40 electrons in a three-dimensional parabolic dot

N = 40 electrons have H = Σ½(pᵢ² + rᵢ²) + ΣV(rᵢⱼ) on ℝ³, in oscillator units, with V = 10/r for each of 780 pair distances r. This is Hooke's atom with ω = 1/100 in atomic units. E is the ground-state energy.

Bounds are rounded outwards (lower ones down, upper ones up), and the constants in the Onsager bound in the safe direction. Gaps come from the printed numbers.

Filling shells gives 2 × 1.5 + 6 × 2.5 + 12 × 3.5 + 20 × 4.5 = 150 for V = 0, of which 148.5 is internal. Keeping fractions x of the internal kinetic energy and y of the trap leaves 148.5√(xy).

Tangent: convexity in r² gives 1/r ≥ 3/(2 × 7.4) − r²/(2 × 7.4³). Over 780 pairs that uses 40 × 10/7.4³ = 0.98711 of the trap, so E ≥ 1.5 + 148.5√0.01289 + 11700/7.4, at least 1599.44.

Pairs: give them 0.9 of the kinetic energy and 0.99 of the trap, as 1.8p²/40 + 0.99r²/80 + 10/r each. Its levels are certified to be at least 2.0700 if even and 2.0717 if odd, and the Young diagram [2²⁰] allows the most even pairs, (780 − 360)/2 = 210. So E ≥ 1.5 + 148.5√(0.1 × 0.01) + 210 × 2.0700 + 570 × 2.0717 ≥ 1621.76. Giving them everything, as Hall and Post do, yields 1624.35, which is better.

Onsager: centre a countercharge 40 on the centre of mass, ρ = 0, filling a ball of radius 7.4. Its potential is at least 60(1 − ρ²/164.28)/7.4, and its self-energy is 960/7.4. Spreading each electron in a ball of radius 7.4/∛40 costs at most 0.9∛40/7.4. As field energy is positive, ΣV + 0.9871084 × ½Σρᵢ² ≥ 10 × (194.59459 − 16.63761) up to rounding, so E ≥ 1.5 + 148.5√0.0128916 + 1779.56980, at least 1797.93.

From above, take the closed-shell determinant at internal frequency Ω. By relative quanta q, with 1/r in units of √(Ω/2π):
q | pairs | ⟨1/r⟩ | product
0 | 55 | 2 | 110.000
1 | 1035/4 | 4/3 | 345.000
2 | 375/4 | 7/6 | 109.375
3 | 465/2 | 1 | 232.500
4 | 105/2 | 11/12 | 48.125
5 | 315/4 | 5/6 | 65.625
6 | 35/4 | 25/32 | 6.836
The sum is 917.461, so the energy is 1.5 + 74.25(Ω + 1/Ω) + 3660.140√Ω, and Ω = 0.12 gives E ≤ 1897.07.

Relative to the shift 1897.07 − 150, the gaps are 17% for the tangent, 16% for pairs and 5.7% for Onsager, so 1797.93 ≤ E ≤ 1897.07.

For other N:
N | free | tangent point | tangent bound | radius | Onsager | Ω | upper
20 | 60 | 5.9 | 494.01 | 5.9 | 538.32 | 0.15 | 582.58
39 | 145.5 | 7.35 | 1532.95 | 7.35 | 1721.21 | 0.12 | 1817.57
41 | 155.5 | 7.5 | 1667.33 | 7.45 | 1875.60 | 0.12 | 1978.82
80 | 380 | 9.35 | 5126.24 | 9.3 | 5889.31 | 0.09 | 6115.89